Quantum Max Cut on a bipartite graph with 7 vertices and 7 edges

On 7 qubits, hᵢⱼ = (1 − SWAPᵢⱼ)/2 projects on a singlet. Bound the top eigenvalue λ of Σ hᵢⱼ over the 7 edges 1–2, 2–3, 2–4, 2–5, 2–7, 5–6, 6–7.

Bounds are rounded outwards (lower ones down, upper ones up). Percentages come from the printed bounds, and the share of λ that the cut achieves is rounded down.

Any state's score bounds λ from below. A maximum cut, {1,3,4,5,7} | {2,6}, takes every edge, and scores 7/2 as a product state. Singlets on the matching 2–7, 5–6 leave 1/4 on the other edges, and score 2 + 5/4 = 3.25.

From above, a star of d edges has Σh ≤ (d+1)/2, so the positive parts of 2⟨h⟩ − 1 form a fractional matching. Its dual, yᵢ + yⱼ ≥ 1 with y = 1 on {2,6} (0 elsewhere), gives λ ≤ (7 + 2)/2 = 4.5.

Squares of Hermitian operators are nonnegative, and expand by h² = h and {hᵢⱼ, hᵢₖ} = (hᵢⱼ + hᵢₖ − hⱼₖ)/2.
  (3 − (h₁₂ + h₂₃ + h₂₄ + h₂₅ + h₂₇))² = 9 − 3(h₁₂ + h₂₃ + h₂₄ + h₂₅ + h₂₇) − 0.5(h₁₃ + h₁₄ + h₁₅ + h₁₇ + h₃₄ + h₃₅ + h₃₇ + h₄₅ + h₄₇ + h₅₇), weight 2
  (3 − 2(h₅₆ + h₆₇))² = 9 − 6(h₅₆ + h₆₇) − 2h₅₇, weight 1
The weighted sum is ≥ 0, with constant 2×9 + 9 = 27. Dropping non-edges, each coefficient of −h should reach 6:
  1–2, 2–3, 2–4: 2×3 = 6
  2–5, 2–7: 2×3 = 6
  5–6, 6–7: 6
So λ ≤ 27/6 = 4.5.

Diagonalization certifies 4.41723 ≤ λ ≤ 4.41724. Measured from the lower end, the stars are 1.9% off and these squares 1.9%. At level k of a hierarchy, a semidefinite program finds the best sum of squares of degree-k polynomials in Paulis or swaps:
  Pauli level 1 (8 moments): λ ≤ 7.0001, 58% off
  swap level 1 (28 moments): λ ≤ 4.4225, 0.12% off
  Pauli level 2 (28 moments): λ ≤ 4.4185, 0.029% off
  swap level 2 (44 moments, 0.2 s): λ ≤ 4.41724, <0.001% off

Uncertified ⟨h⟩ at swap level 1 (in brackets, the top eigenstate), for one edge of each symmetry class: 0.60 (0.60) on 1–2, 0.57 (0.57) on 2–5, 0.74 (0.74) on 5–6.

Total spin 7/2 scores 0. For each lower total spin S, the top eigenvalue, and its bound from swap level 1 with ⟨hS²⟩ = S(S+1)⟨h⟩ imposed:
  S = 5/2, irrep [6,1], dimension 7 − 1 = 6: x/2 ≈ 3.066, where x³ − 10x² + 26x − 14 = 0; bound 3.067
  S = 3/2, irrep [5,2], dimension 21 − 7 = 14: x/2 ≈ 4.417, where x⁴ − 20x³ + 136x² − 364x + 300 = 0; bound 4.420
  S = 1/2, irrep [4,3], dimension 35 − 21 = 14: x/2 ≈ 3.952, where x³ − 17x² + 91x − 151 = 0; bound 3.955
Only S = 3/2 has a bound reaching λ.

By the printed squares alone, the cut achieves 3.5/4.5 ≥ 77.7% of λ.